Counting the levels of CB¹⁰⁺ under −1.125 at R = 8

An electron in ℝ³ has H = −½Δ − 6/r_A − 5/r_B in atomic units, with A and B fixed 8 apart. How many states, not counting spin, lie below E = −1.125?

Intervals for energies are rounded outwards (lower ends down, upper ends up). The percentage comes from the printed numbers.

The united atom, of charge 11, has n < 22/3 there, or 1 + 4 + … + 49 = 140 states. The classical phase space holds 94.0. None of this is a proof.

With ξ = (r_A+r_B)/8, η = (r_B−r_A)/8 and axial angular momentum ±m, 2r_Ar_B(H + 1.125) splits into
X = −∂(ξ²−1)∂ + m²/(ξ²−1) + 36(ξ²−1) − 88ξ and Y = −∂(1−η²)∂ + m²/(1−η²) + 36(1−η²) − 8η.
Its positive prefactor keeps the number of negative directions, so each pair of eigenvalues with αᵢ + βⱼ < 0 is one level under −1.125, whose united-atom name has l = j+m and n = i+l+1. On Laguerre and Legendre series X and Y are diagonal plus squares. Dropping all squares gives αᵢ ≥ 12(2i+m+1) − m²/4 − 1210/9 and βⱼ ≥ l(l+1) − 8. Keeping the squares among the first N and L coefficients raises these floors, and setting the other coefficients to zero gives ceilings. That brackets the number of levels at each m:
N | L | m=0 | m=1 | m=2 | m=3 | m=4 | m≥5 | states | time
0 | 0 | 0–47 | 0–36 | 0–26 | 0–19 | 0–11 | 0–10 | 0–251 | 1 ms
2 | 3 | 6–42 | 6–33 | 6–22 | 4–14 | 2–8 | 0–2 | 42–200 | 20 ms
3 | 5 | 15–40 | 13–28 | 9–16 | 5–9 | 2–3 | 0 | 73–152 | 20 ms
4 | 7 | 21–33 | 16–20 | 10–11 | 6 | 2 | 0 | 89–111 | 30 ms
5 | 9 | 24–27 | 18 | 10–11 | 6 | 2 | 0 | 96–101 | 30 ms
6 | 12 | 24 | 18 | 10 | 6 | 2 | 0 | 96 | 40 ms

Here are the eigenvalues, each certified to a unit in its last place, and the last β with which each α has a negative sum. All of them grow with m, so the first empty m ends the list.
m = 0: α = −85.5, −72.1, −52.9, −29.6, −2.8, …; β = 3.7, 18.2, 24.6, 34.6, 40.1, 49.6, 61.1, 74.8, 90.6, …. −85.5 pairs up to 74.8 (1sσ to 8kσ); −72.1 pairs up to 61.1 (2sσ to 8iσ); −52.9 pairs up to 49.6 (3sσ to 8hσ); −29.6 pairs up to 24.6 (4sσ to 6dσ).
m = 1: α = −80.9, −63.8, −42.3, −17.1, 11.2, …; β = 15.3, 28.1, 33.3, 41.4, 49.9, 61.4, 75.1, 90.8, …. −80.9 pairs up to 75.1 (2pπ to 8kπ); −63.8 pairs up to 61.4 (3pπ to 8iπ); −42.3 pairs up to 41.4 (4pπ to 7gπ); −17.1 pairs up to 15.3 (5pπ).
m = 2: α = −75.5, −55.5, −31.8, −4.8, …; β = 26.9, 37.3, 42.3, 51.3, 62.4, 75.8, …. −75.5 pairs up to 62.4 (3dδ to 7iδ); −55.5 pairs up to 51.3 (4dδ to 7hδ); −31.8 pairs up to 26.9 (5dδ).
m = 3: α = −69.4, −47.0, −21.3, …; β = 38.3, 46.5, 53.4, 64.1, 77.2, …. −69.4 pairs up to 64.1 (4fφ to 7iφ); −47.0 pairs up to 46.5 (5fφ, 6gφ).
m = 4: α = −62.9, −38.3, …; β = 49.7, 57.2, 66.6, …. −62.9 pairs up to 57.2 (5gγ, 6hγ).
m = 5: α = −56.0, …; β = 61.6, …. No sum is negative.
That makes exactly 24 + 2×(18 + 10 + 6 + 2) = 96 states.

The last level in is 6gφ, in [−1.1314, −1.1313], and the first out is 8kδ, in [−1.1185, −1.1184]. Phase space was 2.1% too low.

At R = 16, X's last terms become 144(ξ²−1) − 176ξ, and Y's 144(1−η²) − 16η.
m = 0: α = −159.4, −122.6, −80.6, −34.2, 16.0, …; β = 7.7, 38.3, 52.8, 80.3, 93.1, 116.6, 127.1, 143.5, 153.8, 169.9, …. −159.4 pairs up to 153.8 (1sσ to 9lσ); −122.6 pairs up to 116.6 (2sσ to 7hσ); −80.6 pairs up to 80.3 (3sσ to 6fσ); −34.2 pairs up to 7.7 (4sσ).
m = 1: α = −142.4, −102.8, −58.5, −10.1, …; β = 31.3, 60.4, 74.2, 99.9, 111.7, 132.4, 141.2, 155.6, …. −142.4 pairs up to 141.2 (2pπ to 8kπ); −102.8 pairs up to 99.9 (3pπ to 6gπ); −58.5 pairs up to 31.3 (4pπ).
m = 2: α = −125.0, −82.8, −36.3, …; β = 54.9, 82.5, 95.4, 119.1, 129.6, …. −125.0 pairs up to 119.1 (3dδ to 6hδ); −82.8 pairs up to 82.5 (4dδ, 5fδ).
m = 3: α = −107.3, −62.7, …; β = 78.6, 104.5, 116.4, …. −107.3 pairs up to 104.5 (4fφ, 5gφ).
m = 4: α = −89.3, …; β = 102.1, …. No sum is negative.
That makes exactly 20 + 2×(12 + 6 + 2) = 60 states. From R = 8, the list gains 9lσ but loses 21 levels.